Proving Temple's hypothesis for ¹A₁, ³B₂ and ¹B₂ in Li₂H⁵⁺ (isosceles triangle with apex angle 45°, R = 1 bohr)

Two electrons move in the continuum around fixed nuclei: Li(1) and Li(2) are each a distance R from H, at an angle of 45°, where R = 1. In atomic units Ĥ = h₁ + h₂ + 1/r₁₂, with h = −∇²/2 − 3/r_Li(1) − 1/r_H − 3/r_Li(2). Energies omit the nuclear repulsion, 9/0.7654 + 2·3/1 ≈ 17.759. The point group is C2v, with Li(1) at (0, 0.38, −0.13), H at (0, 0, 0.79) and Li(2) at (0, −0.38, −0.13). In each of the sectors ¹A₁ (totally symmetric), ³B₂ (transforming like y) and ¹B₂, the levels are E₀ ≤ E₁ ≤ …, with each multiplet counted once. How much repulsion must a bound on E₁ keep for Temple's inequality to bound E₀?

Bounds are rounded outwards (lower ones and ρ down, upper ones up). Gaps and widths come from the printed numbers, and the gaps are rounded up.

For a normalized ψ of K symmetrized correlated Gaussians, λ = ⟨Ĥ⟩ is an upper bound and r = (Ĥ − λ)ψ is the residual. If λ < ρ ≤ E₁, then (Ĥ − E₀)(Ĥ − ρ) ≥ 0, which gives Temple's E₀ ≥ λ − ‖r‖²/(ρ − λ). Even with half its kinetic energy, h is certified to stay above −15. So with T the electrons' kinetic energy and any s > 0, Ĥ + c ≥ (T + s)/2 for c = 30 + s/2. Dividing the product by Ĥ + c discounts the residual's short wavelengths, and gives the weighted bound E₀ ≥ λ − μ(ρ + c)/(ρ − λ) for a certified μ ≥ 2⟨r|(T + s)⁻¹|r⟩. Both norms are rounded up far enough to cover the rounding of λ.

The states of h below −1.84 are counted by the eigenvalues above 1 of its Birman–Schwinger kernel. Expanding that in 1518 Sturmians, with a bound on the rest, shows that eigenvalue number 15 is at most 0.94, so there are only 14: 7×a₁ + 3×b₂ + 3×b₁ + a₂. Gaussian orbitals |i⟩ approximate those, and 4×a₁ + 2×b₂ + a₂ + 2×b₁ more, marked °, allow for correlation. Bounds on their residuals prove h ≥ Σ eᵢ|i⟩⟨i| − 1.84(1 − P), where P projects on all 23. These are the main ones used below, with their radius about the centre of charge, their mean inverse distance from each kind of centre (which shows where they sit) and their e:

orbital | √⟨r²⟩ | ⟨1/r_Li(1)⟩ | ⟨1/r_H⟩ | e
1a₁ | 0.561 | 2.37 | 1.08 | −10.368
1b₂ | 0.733 | 2.24 | 0.95 | −7.101
2a₁ | 0.998 | 1.14 | 1.66 | −5.125
3a₁ | 1.5 | 0.95 | 0.69 | −3.822
2b₂ | 1.7 | 0.84 | 0.76 | −2.948
4a₁ | 1.5 | 0.89 | 0.84 | −2.934
3b₂ | 1.8 | 0.77 | 0.61 | −2.700
6a₁ | 2.2 | 0.59 | 0.69 | −2.386
4b₂° | 1.3 | 1.64 | 1.00 | −1.181
5b₂° | 1.4 | 1.90 | 0.79 | −0.884
10a₁° | 1.6 | 1.37 | 1.04 | −0.772

Without repulsion a configuration has its bare energy, the sum of its e. A state with an electron outside P is only known to lie above −10.368 − 1.84 = −12.208, a ceiling on every bound from these orbitals. Bazley's projection restores part of the repulsion: by Cauchy–Schwarz, 1/r₁₂ is at least the operator that is (Q r₁₂ Q)⁻¹ on a set Q of configurations and 0 elsewhere, so that replacement lowers every level. A bound is set either by an eigenvalue of the matrix inside Q or by something left outside. Q starts from the lowest two configurations. Each later step adds the lowest one outside if that holds the bound down, and otherwise the one that gains most at that step. The first few give a certificate: with their bare energies D on a diagonal and a rounded matrix M ≥ Q r₁₂ Q, completing squares in D + M⁻¹ − x leaves as many negative ones as there are eigenvalues below x. That is done with the exact M⁻¹ and shown rounded, without terms under 0.0005, and rounding M and x can leave it a little below the table's row for the same configurations. The conclusions use each table's last row, and not these short certificates. Each table also shows how far below λ the two bounds on E₀ fall with that ρ, rounded up.

¹A₁ has 11·12/2 (a₁⊗a₁) + 5·6/2 (b₂⊗b₂) + 5·6/2 (b₁⊗b₁) + 2·3/2 (a₂⊗a₂) = 99 configurations. With K = 256 (91 s), λ = −18.98693053, ‖r‖² = 0.394, s = 5, c = 32.5 and μ = 1.93×10⁻⁶.

added to Q | its bare energy | ρ set by | ρ | ρ − λ | Temple gap | weighted gap
nothing |  | 1a₁ 2a₁ | −15.493 | 3.49393053 | 0.113 | 0.00000940
(1a₁)² | −10.368 − 10.368 = −20.736 | 1a₁ 2a₁ | −15.493 | 3.49393053 | 0.113 | 0.00000940
1a₁ 2a₁ | −10.368 − 5.125 = −15.493 | Q's matrix | −14.510 | 4.47693053 | 0.0881 | 0.00000776
1a₁ 6a₁ | −10.368 − 2.386 = −12.754 | Q's matrix | −14.480 | 4.50693053 | 0.0875 | 0.00000772
1a₁ 10a₁° | −10.368 − 0.772 = −11.140 | Q's matrix | −14.435 | 4.55193053 | 0.0866 | 0.00000766
1b₂ 4b₂° | −7.101 − 1.181 = −8.282 | Q's matrix | −14.429 | 4.55793053 | 0.0865 | 0.00000766
1b₂ 2b₂ | −7.101 − 2.948 = −10.049 | Q's matrix | −14.420 | 4.56693053 | 0.0863 | 0.00000765
all 99 |  | Q's matrix | −14.366 | 4.62093053 | 0.0853 | 0.00000758

Dropping the repulsion already gives ρ > λ. For the first three, with x = −14.483:

rows of M | rows of M⁻¹, to four decimals | diagonal of D + M⁻¹ − x
0.711  −0.054  −0.020 | 1.4133  0.0811  0.0237 | −4.8397
−0.054  1.024  −0.283 | 0.0811  1.0179  0.1342 | 0.0079
−0.020  −0.283  2.159 | 0.0237  0.1342  0.4810 | 2.2100

The quadratic form is about −4.840(v₁ − 0.017v₂ − 0.005v₃)² + 2.210(v₃ + 0.061v₂)² + 0.0011v₂². Outside Q nothing is below (1b₂)² at −14.202, so E₁ ≥ −14.483, against the table's −14.480.

³B₂ has 11·5 (a₁⊗b₂) + 5·2 (b₁⊗a₂) = 65 configurations. With K = 256 (88 s), λ = −16.3436361, ‖r‖² = 0.381, s = 5, c = 32.5 and μ = 2.67×10⁻⁶.

added to Q | its bare energy | ρ set by | ρ | ρ − λ | Temple gap | weighted gap
nothing |  | 1a₁ 2b₂ | −13.316 | 3.0276361 | 0.126 | 0.0000170
1a₁ 1b₂ | −10.368 − 7.101 = −17.469 | 1a₁ 2b₂ | −13.316 | 3.0276361 | 0.126 | 0.0000170
1a₁ 2b₂ | −10.368 − 2.948 = −13.316 | 1a₁ 3b₂ | −13.068 | 3.2756361 | 0.117 | 0.0000159
1a₁ 3b₂ | −10.368 − 2.700 = −13.068 | Q's matrix | −12.725 | 3.6186361 | 0.106 | 0.0000146
1a₁ 4b₂° | −10.368 − 1.181 = −11.549 | Q's matrix | −12.698 | 3.6456361 | 0.105 | 0.0000146
1a₁ 5b₂° | −10.368 − 0.884 = −11.252 | Q's matrix | −12.686 | 3.6576361 | 0.105 | 0.0000145
1b₂ 4a₁ | −7.101 − 2.934 = −10.035 | Q's matrix | −12.683 | 3.6606361 | 0.105 | 0.0000145
all 65 |  | Q's matrix | −12.670 | 3.6736361 | 0.104 | 0.0000145

Dropping the repulsion already gives ρ > λ. For the first three, with x = −12.725:

rows of M | rows of M⁻¹, to four decimals | diagonal of D + M⁻¹ − x
1.000  −0.136  0.080 | 1.0140  0.0779  −0.0427 | −3.7300
−0.136  1.705  −0.118 | 0.0779  0.5954  0.0380 | 0.0044
0.080  −0.118  1.684 | −0.0427  0.0380  0.5985 | 0.2555

The quadratic form is about −3.730(v₁ − 0.021v₂ + 0.011v₃)² + 0.256(v₃ + 0.145v₂)² + 0.0006v₂². Outside Q nothing is below 1b₂ 2a₁ at −12.226, so E₁ ≥ −12.725.

¹B₂ has 11·5 (a₁⊗b₂) + 5·2 (b₁⊗a₂) = 65 configurations. With K = 256 (84 s), λ = −15.5355576, ‖r‖² = 0.402, s = 5, c = 32.5 and μ = 4.65×10⁻⁶.

added to Q | its bare energy | ρ set by | ρ | ρ − λ | Temple gap | weighted gap
nothing |  | 1a₁ 2b₂ | −13.316 | 2.2195576 | 0.182 | 0.0000402
1a₁ 1b₂ | −10.368 − 7.101 = −17.469 | 1a₁ 2b₂ | −13.316 | 2.2195576 | 0.182 | 0.0000402
1a₁ 2b₂ | −10.368 − 2.948 = −13.316 | 1a₁ 3b₂ | −13.068 | 2.4675576 | 0.163 | 0.0000367
1a₁ 3b₂ | −10.368 − 2.700 = −13.068 | Q's matrix | −12.705 | 2.8305576 | 0.143 | 0.0000326
1a₁ 4b₂° | −10.368 − 1.181 = −11.549 | Q's matrix | −12.672 | 2.8635576 | 0.141 | 0.0000322
1a₁ 5b₂° | −10.368 − 0.884 = −11.252 | Q's matrix | −12.654 | 2.8815576 | 0.140 | 0.0000321
1b₂ 3a₁ | −7.101 − 3.822 = −10.923 | Q's matrix | −12.647 | 2.8885576 | 0.140 | 0.0000320
all 65 |  | Q's matrix | −12.625 | 2.9105576 | 0.139 | 0.0000318

Dropping the repulsion already gives ρ > λ. For the first three, with x = −12.707:

rows of M | rows of M⁻¹, to four decimals | diagonal of D + M⁻¹ − x
0.658  −0.169  0.099 | 1.5709  0.1509  −0.0822 | −3.1911
−0.169  1.696  −0.117 | 0.1509  0.6070  0.0334 | −0.0020
0.099  −0.117  1.677 | −0.0822  0.0334  0.6035 | 0.2425

The quadratic form is about −3.191(v₁ − 0.047v₂ + 0.026v₃)² + 0.245(v₃ + 0.121v₂)² + 0.0015v₂². Outside Q nothing is below 1b₂ 2a₁ at −12.226, so E₁ ≥ −12.707, against the table's −12.705.

Below, E₀ is enclosed by λ and the smallest gap. Separate Ritz calculations bound E₁ from above. The width of E₀'s enclosure is given relative to the ionization energy (the ion's ground energy, from a separate trial function, less this level's upper bound: −10.366 + 18.986 = 8.620 for ¹A₁, −10.366 + 16.343 = 5.977 for ³B₂, −10.366 + 15.535 = 5.169 for ¹B₂).

sector | leading configurations of E₀ → E₁ (uncertified) | E₀ | width | E₁ | E₁ − E₀
¹A₁ | (1a₁)² (98%) → 1a₁ 2a₁ (97%) | [−18.98693811, −18.98693053] | 0.000088% | [−14.366, −14.307] | [4.620, 4.680]
³B₂ | 1a₁ 1b₂ (over 99%) → 1a₁ 2b₂ (97%) | [−16.3436506, −16.3436361] | 0.00024% | [−12.67, −12.629] | [3.673, 3.715]
¹B₂ | 1a₁ 1b₂ (97%) → 1a₁ 2b₂ (97%) | [−15.5355894, −15.5355576] | 0.00062% | [−12.625, −12.548] | [2.910, 2.988]

The second Ritz value of ψ's Gaussians, −14.273 in ¹A₁, −12.596 in ³B₂ and −12.532 in ¹B₂, is above E₁ and would be a false ρ. The lowest triplet is ³B₂, as the same methods give ³A₁ ≥ −14.537, ³B₁ ≥ −14.001 and ³A₂ ≥ −12.366.